Two-photon Rabi model with a Kerr term: can a converged truncation be trusted?

A doublet (σz = ±1, σ₊ = σ₋† = |↑⟩⟨↓|) couples to an untruncated oscillator a. In units of a's quantum,
H = a†a + 10σz + 0.0001a†²a² + 0.55(a² + a†²)(σ₊ + σ₋).
Among the states that H connects to |1,↓⟩ (one quantum), the lowest level seems to settle when a few are kept. Is that plateau the sector's ground energy?

Bounds are rounded outwards (lower ones down, upper ones up). Gaps and percentages come from the printed numbers.

a²σ₊ annihilates |1,↓⟩, and a†²σ₊ and a†²σ₋ alternately generate |1,↓⟩, |3,↑⟩, |5,↓⟩, |7,↑⟩, |9,↓⟩, …. In this chain d(n) = ⟨n|H|n⟩ and β(n) = ⟨n−1|H|n⟩², counting sites from 0.
|4j+1,↓⟩: d(2j) = (4j+1) − 10 + 0.0001(4j+1)(4j) = 0.0016j² + 4.0004j − 9, β(2j) = 0.3025(4j+1)(4j).
|4j+3,↑⟩: d(2j+1) = (4j+3) + 10 + 0.0001(4j+3)(4j+2) = 0.0016j² + 4.002j + 13.0006, β(2j+1) = 0.3025(4j+3)(4j+2).
Thus d = −9, 13.0006, −4.998, 17.0042, −0.9928, 21.011, 3.0156, 25.021, … and β = 0, 1.815, 6.05, 12.705, 21.78, 33.275, 47.19, 63.525, ….

Cut after sites 1, 2, 3, 4, 6 and 8, the chain gives the upper bounds −9.0821906, −9.0880662, −9.0889233, −9.0890381, −9.0890629 and −9.0890639.

Further along, a flat wave of alternating sign has about this energy:
n | (d(n) + d(n+1))/2 | β(n+1) | β(n+2) | mean d minus both √β
2 | 6.0031 | 12.705 | 21.78 | −2.23
4 | 10.0091 | 33.275 | 47.19 | −2.63
10 | 22.0463 | 153.065 | 181.5 | −3.80
20 | 42.1723 | 546.315 | 598.95 | −5.67
40 | 82.6643 | 2058.815 | 2159.85 | −9.18
100 | 206.0603 | 12404.315 | 12650.55 | −17.8
200 | 418.1203 | 49006.815 | 49495.05 | −25.7
400 | 866.2403 | 194811.815 | 195784.05 | −17.6
1000 | 2402.6003 | 1213026.815 | 1215451.05 | 199

For any weight q > 0, a link can lower the energy by at most qψ(n)² + (β/q)ψ(n−1)², by a completed square. So H ≥ diag R, with R(n) = d(n) − q(n) − β(n+1)/q(n+1) and q(0) = 0. The weights q(2j) = 0.55(4j+1) and q(2j+1) = 0.55(4j+3) give, for n ≥ 1,
R(2j) = 0.0016j² + 4.0004j − 9 − 0.55(4j+1) − 0.55(4j+2) = 0.0016j² − 0.3996j − 10.65,
R(2j+1) = 0.0016j² + 4.002j + 13.0006 − 0.55(4j+3) − 0.55(4j+4) = 0.0016j² − 0.398j + 9.1506.
So the lowest energy is E ≥ R(250) = −35.6.

Now keep up to 409 sites exact. Positive Schur pivots on those sites prove each lower bound. With S = d(0) − E ≈ 16.4:
last site kept | lower (pivots) | upper (chain cut there) | gap/S | time
51 | −35.6 (tail) | −9.0 | 1.6 | 7 ms
99 | −35.6 (tail) | −14.1 | 1.3 | 10 ms
165 | −35.6 (tail) | −20.6 | 0.91 | 20 ms
240 | −35.6 (tail) | −24.5 | 0.68 | 20 ms
321 | −33.52 (tail) | −25.35 | 0.50 | 40 ms
408 | −25.3603560797 | −25.3603560796 | 6.1e-12 | 30 ms
(tail): set by the least R further out.

So the plateau is misleading: E lies at least 16.27 below −9.0890639. The last trial state peaks on site 248, |497,↓⟩, with ⟨a†a⟩ ≈ 498 and ⟨σz⟩ ≈ −0.018, where the chain cut after site 8 has ⟨a†a⟩ ≈ 1.02 and ⟨σz⟩ ≈ −0.991 (uncertified). The first bound is short by 62% of S.